Two unequal rooms joined by three doors

The hard box 0 < x < 8, 0 < y < 5 has a thin hard wall at x = 6, open for 0 < y < 1, 2 < y < 3 and 4 < y < 5. Bound the lowest levels of the continuum −∇².

Bounds, including those on the lowest level's shift, are rounded outwards (lower ones down, upper ones up). Gaps, percentages and the shift come from the printed numbers.

Without the wall, the first levels are 89π²/1600 = 0.5490 and 41π²/400 = 1.012. With the doors shut, the first is 61π²/900 = 0.6689399. At energy E, the mode sin qy with q = mπ/5 has κ = √(q² − E), and with unit value at the wall and zero at both ends, its slope drops there by D = κ(coth 6κ + coth 2κ).

Weinstein's method lowers the levels by relaxing ψ = 0 on the wall to the single condition ∫gψ dy = 0. Take g = 6 on (1, 1.25), 5 on (1.25, 1.75), 12 on (1.75, 2), 12 on (3, 3.25), 5 on (3.25, 3.75) and 6 on (3.75, 4), so that G = ∫g sin qy dy = [6 cos(q) − cos(5q/4) + 7 cos(7q/4) − 12 cos(2q) + 12 cos(3q) − 7 cos(13q/4) + cos(15q/4) − 6 cos(4q)]/q. At E = 0.658:

m | κ | D | G | G²/D ≤
1 | 0.513046i | −7.781 | 11.512 | −17.03
3 | 1.7015 | 3.407 | 1.748 | 0.90
5 | 3.035 | 6.070 | −7.858 | 10.18
7 | 4.323 | 8.646 | 3.748 | 1.63
9 | 5.596 | 11.19 | −2.051 | 0.38
11 | 6.864 | 13.73 | 2.341 | 0.40
13 | 8.128 | 16.26 | 1.828 | 0.21
15 | 9.390 | 18.78 | −5.020 | 1.35
17 | 10.65 | 21.30 | 2.633 | 0.33
19 | 11.91 | 23.82 | −0.222 | 0.01

The modes that the table skips have G = 0. The later terms add at most 0.66, for a total of at most −0.98. A negative total means that the constraint removes the one level below E, so λ₁ ≥ 0.658. From above, let ψ solve −∇²ψ = Eψ in each room. Across the doors it is piecewise linear, with 0 at the ends and 1 at 0.5, 3 at 2.5 and 1 at 4.5. Its transform is F = [4 sin(q/2) − 2 sin(q) − 6 sin(2q) + 12 sin(5q/2) − 6 sin(3q) − 2 sin(4q) + 4 sin(9q/2)]/q². At E = 0.663:

m | κ | D | F | F²D ≤
1 | 0.5178956i | −14.822 | 1.7942 | −47.71
3 | 1.700 | 3.404 | −0.641 | 1.40
5 | 3.03424 | 6.069 | 2.026 | 24.92
7 | 4.322 | 8.644 | −0.4537 | 1.78
9 | 5.596 | 11.19 | 0.883 | 8.73
11 | 6.863 | 13.73 | −0.591 | 4.80
13 | 8.127 | 16.25 | 0.132 | 0.29
15 | 9.390 | 18.78 | −0.225 | 0.96
17 | 10.65 | 21.30 | 0.020 | 0.01
19 | 11.91 | 23.82 | −0.005 | 0.01

The modes that the table skips have F = 0. The later terms add at most 1.13, for a total of at most −3.68. This has the sign of ∫|∇ψ|² − Eψ², so λ₁ ≤ 0.663. With several functions of each kind the sums become matrices, whose negative eigenvalues count the levels. The first row below starts afresh, with a constant g on each piece of wall and a single hat function in each door, and later rows subdivide these, most finely near the wall's tips.

functions g, ψ | λ₁ | λ₂ | λ₃ | λ₄ | λ₁'s gap/shift | time
2, 3 | 0.6564 to 0.6625 | 1.431 to 1.463 | 1.845 to 1.850 | 2.40 to 2.63 | 66% | 0.1 s
8, 7 | 0.6586 to 0.6610 | 1.444 to 1.456 | 1.847 to 1.849 | 2.494 to 2.570 | 26% | 0.2 s
16, 17 | 0.65938 to 0.65998 | 1.447 to 1.451 | 1.847 to 1.848 | 2.519 to 2.539 | 6.5% | 0.3 s
36, 41 | 0.659649 to 0.659695 | 1.449 to 1.450 | 1.847 to 1.848 | 2.528 to 2.530 | 0.50% | 0.5 s

The shift of λ₁ from the shut room is 0.009244 to 0.009291, and the table divides by the first. That is 7.7% of what removing the wall would give, with 60% of it open.